An organic radical with 8 nuclei, in a field

An electron spin 1/2 has H = 60 Sᶻ + Σ A S·I (model values, MHz) with 3 × ¹H (I = 1/2, A = 50), 2 × ¹⁴N (I = 1, A = 12) and 3 × ¹⁹F (I = 1/2, A = −8). Bound the lowest energy E at M = Sᶻ + Σ Iᶻ = −7/2, 1/2 and 3/2.

Bounds are rounded outwards (lower ones down, upper ones up), and the pieces' minima and the coefficients in Hψ/ψ are rounded down. Gains and percentages come from the printed bounds.

A star of bonds has no sign problem, so by Perron–Frobenius each group's total spin K is maximal in the lowest state, K = (3/2, 2, 3/2). Give each a piece A S·K + βSᶻ − μm, with m = Sᶻ + Kᶻ. These sum to H − μM if Σβ = 60 + 2μ, and then E ≥ μM + the sum of their minima. Their lower Breit–Rabi levels are −A/4 − μm − ½√(A²(K+½)² + 2Aβm + β²), or AK/2 ± β/2 − μm in the stretched states m = ±(K+½). With μ = 0, β = (50, 10, 0) gives E ≥ −78.644 − 21.440 − 6.000 = −106.084 at every M.

Barta's bound is E ≥ min Hψ/ψ for any ψ > 0, with the off-diagonal elements made negative. View a group as 2K qubits with n up, and take ψ = Π zⁿ. To the diagonal energy, flip-flops add −Σ|A|z(2K − n)/2 with the electron up, and −Σ|A|n/(2z) with it down.

M = −7/2. The basis state Sᶻ = −1/2, Kᶻ = (1/2, −2, −3/2) gives E ≤ −(60 + 50×1/2 − 12×2 + 8×3/2)/2 = −36.5. With μ = −10 the minima are:
  A = 50, β = 39, at m = 0: −12.5 − ½√(100² + 39²) ≥ −66.168
  A = 12, β = 20, at m = −3/2: −3 − 15 − ½√(30² − 720 + 20²) ≥ −30.042
  A = −8, β = −19, at m = −1: 2 − 10 − ½√(16² − 304 + 19²) ≥ −16.846
So E ≥ −66.168 − 30.042 − 16.846 + 35 = −78.056. With z = (0.92, 0.13, 0.071), Hψ/ψ is at least:
  electron up, Σn = 1: −86.472 + 48n₁ + 6.78n₂ − 3.716n₃, least at (0, 0, 1): −90.188
  electron down, Σn = 2: 13.5 − 52.174n₁ − 52.154n₂ − 52.339n₃, least at (0, 0, 2): −91.178
So E ≥ −91.178 by Barta. Diagonalizing 9 states certifies [−70.579, −70.578], with ⟨Kᶻ⟩ ≈ (0.002, −1.87, −1.46).

M = 1/2. The basis state Sᶻ = −1/2, Kᶻ = (3/2, 1, −3/2) gives E ≤ −(60 + 50×3/2 + 12×1 + 8×3/2)/2 = −79.5. With μ = −3 the minima are:
  A = 50, β = 40, at m = 1: −12.5 + 3 − ½√(100² + 4000 + 40²) ≥ −71.950
  A = 12, β = 22, at m = 3/2: −3 + 4.5 − ½√(30² + 792 + 22²) ≥ −21.824
  A = −8, β = −8, at m = −2 (stretched): −6 + 4 − 6 ≥ −8.000
So E ≥ −71.950 − 21.824 − 8.000 − 1.5 = −103.274. With z = (1.4, 1.8, 1), Hψ/ψ is at least:
  electron up, Σn = 5: −173.7 + 60n₁ + 16.8n₂, least at (0, 2, 3): −140.1
  electron down, Σn = 6: 13.5 − 42.858n₁ − 9.334n₂, least at (3, 3, 0): −143.076
So E ≥ −143.076 by Barta. Diagonalizing 27 states certifies [−94.627, −94.626], with ⟨Kᶻ⟩ ≈ (1.32, 1.04, −1.46).

M = 3/2. The basis state Sᶻ = −1/2, Kᶻ = (3/2, 2, −3/2) gives E ≤ −(60 + 50×3/2 + 12×2 + 8×3/2)/2 = −85.5. With μ = −2 the minima are:
  A = 50, β = 50, at m = 1: −12.5 + 2 − ½√(100² + 5000 + 50²) ≥ −76.644
  A = 12, β = 12, at m = 1/2: −3 + 1 − ½√(30² + 144 + 12²) ≥ −19.234
  A = −8, β = −6, at m = −2 (stretched): −6 + 3 − 4 ≥ −7.000
So E ≥ −76.644 − 19.234 − 7.000 − 3 = −105.878. With z = (1.5, 3.1, 1), Hψ/ψ is at least:
  electron up, Σn = 6: −212.4 + 62.5n₁ + 24.6n₂, least at (0, 3, 3): −138.6
  electron down, Σn = 7: 13.5 − 41.667n₁ − 7.936n₂, least at (3, 4, 0): −143.245
So E ≥ −143.245 by Barta. Diagonalizing 23 states certifies [−98.3605, −98.3604], with ⟨Kᶻ⟩ ≈ (1.42, 1.98, −1.48).

Each bound's distance from the upper end of E's enclosure, relative to that end's gain below the basis state. The last two bounds optimize a log ψ that is quadratic in the n's:
M | gain | pieces | Barta | quadratic, lower | quadratic, upper
−7/2 | 34.078 | 22% | 60% | −70.579 (<0.01%) | −70.578 (<0.01%)
1/2 | 15.126 | 57% | 320% | −96.65 (13%) | −94.598 (0.19%)
3/2 | 12.8604 | 58% | 349% | −98.61 (1.9%) | −98.3592 (<0.01%)